Ground state of a quantum graph with two independent loops and five Dirichlet ends

The wires are AB, AC, AD, DE, DI, EF, FG, GH, GI, IJ, IM, JK, KL, KM, DO, EO, FO, JO, MO of length 1. On each, the Hamiltonian is −d²/dx². At an end marked O, ψ = 0. At the vertices A to M, ψ is continuous and its outgoing slopes add up to zero. Bound the lowest level λ₁.

Bounds are rounded outwards (lower ones down, upper ones up), and the tabulated energies are rounded up. Gaps come from the printed bounds.

The total length is 19, and cutting AB, AC, AD, GH or KL would isolate a part from O, so rearrangement onto an interval with one free end gives λ₁ ≥ π²/1444 ≥ 0.00683.

The torsion function w solves −w″ = 1. Its vertex values, named after the vertices, obey Σ(own − neighbour's)/ℓ = Σℓ/2, summed over a vertex's wires, of lengths ℓ:

6A − 2B − 2C − 2D = 3
−2A + 2B = 1
−2A + 2C = 1
−A + 4D − E − I = 2
−2D + 6E − 2F = 3
−2E + 6F − 2G = 3
−2F + 6G − 2H − 2I = 3
−2G + 2H = 1
−D − G + 4I − J − M = 2
−2I + 6J − 2K = 3
−2J + 6K − 2L − 2M = 3
−2K + 2L = 1
−2I − 2K + 6M = 3

So (A, B, C, D, E, F, G, H, I, J, K, L, M) = (421, 454, 454, 256, 184, 197, 308, 341, 287, 226, 292, 325, 226)/66.

wire | ℓ | w, with x from the first end | maximum | ∫w | ∫w²
AB | 1 | 421/66 + x − x²/2 | 227/33 at B | 6.712 | 45.07
AC | 1 | 421/66 + x − x²/2 | 227/33 at C | 6.712 | 45.07
AD | 1 | 421/66 − 2x − x²/2 | 6.379 at A | 172/33 | 27.69
DE | 1 | 128/33 − 13x/22 − x²/2 | 128/33 at D | 41/12 | 11.77
DI | 1 | 128/33 + 32x/33 − x²/2 | 4.349 at x = 32/33 | 4.197 | 17.63
EF | 1 | 92/33 + 23x/33 − x²/2 | 3.031 at x = 23/33 | 98/33 | 8.82
FG | 1 | 197/66 + 24x/11 − x²/2 | 14/3 at G | 43/11 | 15.52
GH | 1 | 14/3 + x − x²/2 | 31/6 at H | 5 | 25.02
GI | 1 | 14/3 + 2x/11 − x²/2 | 4.683 at x = 2/11 | 101/22 | 21.09
IJ | 1 | 287/66 − 14x/33 − x²/2 | 4.348 at I | 131/33 | 15.83
IM | 1 | 287/66 − 14x/33 − x²/2 | 4.348 at I | 131/33 | 15.83
JK | 1 | 113/33 + 3x/2 − x²/2 | 146/33 at K | 4.008 | 16.15
KL | 1 | 146/33 + x − x²/2 | 4.924 at L | 157/33 | 22.66
KM | 1 | 146/33 − x/2 − x²/2 | 146/33 at K | 4.008 | 16.15
DO | 1 | 128/33 − 223x/66 − x²/2 | 128/33 at D | 89/44 | 5.35
EO | 1 | 92/33 − 151x/66 − x²/2 | 92/33 at E | 65/44 | 2.83
FO | 1 | 197/66 − 82x/33 − x²/2 | 2.985 at F | 52/33 | 3.23
JO | 1 | 113/33 − 193x/66 − x²/2 | 113/33 at J | 79/44 | 4.20
MO | 1 | 113/33 − 193x/66 − x²/2 | 113/33 at M | 79/44 | 4.20

For a positive function, the least value of −w″/w is a lower bound (Barta), so λ₁ ≥ 1/max w ≥ 0.1453. As a trial state, w gives λ₁ ≤ ∫w/∫w² ≈ 72.10/324.1, at most 0.2225.

A bound on λ₂ comes from the trace of the Green function. Between vertices it is the inverse R of the conductance matrix, and 66R has the lower triangle

A: 97
B: 97 163
C: 97 97 163
D: 31 31 31 31
E: 13 13 13 13 31
F: 8 8 8 8 14 34
G: 11 11 11 11 11 22 55
H: 11 11 11 11 11 22 55 121
I: 14 14 14 14 8 10 22 22 34
J: 7 7 7 7 4 5 11 11 17 36
K: 7 7 7 7 4 5 11 11 17 25 58
L: 7 7 7 7 4 5 11 11 17 25 58 124
M: 7 7 7 7 4 5 11 11 17 14 25 25 36

Setting ψ = 0 at all vertices lowers no level, and reduces Σ1/λₙ by T = Σℓ(Rᵤᵤ + Rᵤᵥ + Rᵥᵥ)/3 = (357 + 357 + 159 + 75 + 79 + 79 + 111 + 231 + 111 + 87 + 87 + 119 + 240 + 119 + 31 + 31 + 34 + 36 + 36)/198 = 793/66. It leaves the lowest levels π² and π². So 1/λ₁ ≤ T + 1/π², or λ₁ ≥ 0.08253, and 1/λ₂ ≤ T + 2/π² − 1/0.2225, or λ₂ ≥ 0.129. That fails to clear 0.2225.

Grounding one more vertex (ψ = 0 there) gives a lowest level of at most λ₂. The new torsion function peaks at 4.464 for A, 4.702 for B, 4.702 for C, 4.048 for D, 177/31 for E, 105/17 for F, 5.945 for G, 141/22 for H, 173/34 for I, 6.213 for J, 184/29 for K, 6.601 for L and 6.213 for M. With D grounded it has A = 5/2, B = 3, C = 3, E = 36/31, F = 123/62, G = 102/31, H = 235/62, I = 161/62, J = 79/31, K = 110/31, L = 251/62, M = 79/31 and peaks at L, so Barta gives λ₂ ≥ 0.247.

With more digits, the energy of w is 72.0985/324.116 ≈ 0.22245, and its variance is 19/324.116 − 0.22245² ≈ 0.00914. Temple's bound is 0.22245 − 0.00914/(0.247 − 0.22245), which leaves nothing. Each further step solves −v″ = w and replaces w by v. The table gives its energy and variance, and Temple's bound both with λ₂ ≥ 0.247 and with λ₂ ≥ 0.354, which an exact count of levels proves.

step | upper | variance | lower, with 0.247 | with 0.354 | smaller gap/upper | time so far
1 | 0.2225 | 0.00914 | no bound | 0.1529 | 31% | 1 ms
2 | 0.21256 | 0.0006595 | 0.1934 | 0.2078 | 2.2% | 4 ms
3 | 0.20981 | 0.000213 | 0.2040 | 0.2083 | 0.72% | 7 ms
4 | 0.20886 | 7.35×10⁻⁵ | 0.20693 | 0.20835 | 0.24% | 9 ms

With the bound on λ₂ at 1.69 times the last energy, this converges slowly. On a wire of length ℓ, a solution of energy k² is fixed by its end values, which allows an exact count. The number of levels below k² is Σ⌊kℓ/π⌋ plus the number of negative Gaussian pivots of the vertex matrix with diagonal Σ cot kℓ and off-diagonals −1/sin kℓ.

Here every kℓ is below π, so only the pivots count.

k | pivots, A to M | count
0.4564 | 6.11, 1.19, 0.600, 3.27, 4.53, 4.97, 5.08, 1.02, 3.19, 4.49, 4.96, 1.00, 0.0070 | 0
0.4565 | 6.11, 1.19, 0.599, 3.26, 4.53, 4.97, 5.07, 1.02, 3.18, 4.49, 4.96, 0.999, −0.0045 | 1

The count alone gives 0.208300 ≤ λ₁ ≤ 0.208393. The iteration's best lower bound is sharper, so in all 0.20835 ≤ λ₁ ≤ 0.208393.